Delsarte–Yudin bounds for 28 axes on ℝP³ with the double-Gaussian potential exp(−3r²) − 0.25 exp(−0.75r²)

N = 28 undirected axes in ℝ⁴ act as classical particles. Two at an angle θ have the distance r = sin θ. (As unit quaternions they are orientations of a rigid body, and θ is half the rotation angle.) The energy E sums exp(−3r²) − 0.25 exp(−0.75r²) over all 378 pairs, and E₀ is its minimum. Particles may coincide.

Bounds are rounded outwards (lower ones down, upper ones up). Gaps and the slack on the trial come from the printed bounds.

Write exp(−3r²) − 0.25 exp(−0.75r²) as f(t), with t = cos²θ. The zonal polynomials of ℝP³ are P₁ = (4t − 1)/3, P₂ = (16t² − 12t + 1)/5, P₃ = (64t³ − 80t² + 24t − 1)/7, P₄ = (256t⁴ − 448t³ + 240t² − 40t + 1)/9, P₅ = (1024t⁵ − 2304t⁴ + 1792t³ − 560t² + 60t − 1)/11, … By the addition theorem, each structure factor S_k = 1 + (1/14) Σ_pairs P_k(t) is a sum of squares. For h = Σ c_k P_k,
E = 392 c₀ − 14 h(1) + Σ_pairs (f − h) + 14 Σ_(k≥1) c_k S_k,
so E₀ ≥ 392 c₀ − 14 h(1) if h ≤ f and c₁, c₂, … ≥ 0. Numerically f = 0.00326 + 0.342 P₁ + 0.272 P₂ + 0.102 P₃ + 0.0252 P₄ + 0.00467 P₅ + 0.000694 P₆ + (8.62×10⁻⁵) P₇ + (9.19×10⁻⁶) P₈ + … No coefficient with 1 ≤ k ≤ 20 is below −10⁻⁵.

Linear programs find h, and interval arithmetic proves h ≤ f. The dual optimum (uncertified) gives a particle w partners at each contact point t, and its first negative S_k shows the least degree worth trying next.
degree | t (w) with w ≥ 0.01 | f(t) | lower bound | next S_k ≤ −0.002 (k ≤ 20) | seconds
1 | 0.222 (27) | −0.043 | −16.08 | S₂ = −3.7 | 0.05
2 | 0 (12.6), 0.417 (14.4) | −0.068, 0.012 | −9.56 | S₃ = −1.3 | 0.04
3 | 0.057 (16.6), 0.484 (10.4) | −0.064, 0.043 | −8.600 | S₆ = −1.2 | 0.04
6 | 0 (5.1), 0.095 (12), 0.492 (9.9) | −0.068, −0.061, 0.047 | −8.5675 | – | 0.05

The best of 300 descents has, numerically, 14 kinds of site, with t from 2×10⁻⁷ to 0.640. Its S_k start 7.5×10⁻⁵, 0.0015, 0.0056, 1.7, 1.6, 0.47, 0.72, 1.2. Its verified energy gives −8.5675 ≤ E₀ ≤ −8.4828. Random positions average 1.234, so the correlation energy (the amount that the upper bound saves) is 9.717. Relative to the correlation energy, the gap is 78% at degree 1, 11% at 2, 1.2% at 3 and 0.87% at 6.

A short certificate is exactly
h = −0.00043 + 0.3157 P₁ + 0.2263 P₂ + 0.0566 P₃ + 0.0021 P₆,
with h ≤ f proved on 13 subintervals. It has h(1) = 0.60027 against f(1) = 0.75, so E₀ ≥ −8.5724. Its slack on the trial is 0.0896. From unrounded values, the S_k supply 26.1% of that, including S₂ (5.4%), S₃ (5.0%) and S₆ (15.3%). The table shares out the rest, assigning the trial's pairs to the nearest local minimum of f − h.
t | P₁, P₂, P₃, P₆ | f | h | pairs | share of slack
0 | −0.333, 0.2, −0.143, 0.077 | −0.06830 | −0.06833 | 124 | 5.5%
0.096 | −0.205, −0.001, 0.089, −0.047 | −0.06050 | −0.06052 | 122 | 19.2%
0.492 | 0.323, −0.206, −0.134, −0.084 | 0.04704 | 0.04704 | 132 | 49.2%

The same h gives E₀ ≥ −0.000215N² − 0.300135N for every N.
N | lower | upper
26 | −7.9489 | −7.8727
27 | −8.2604 | −8.1722
28 | −8.5724 | −8.4828
29 | −8.8848 | −8.7908
30 | −9.1976 | −9.1005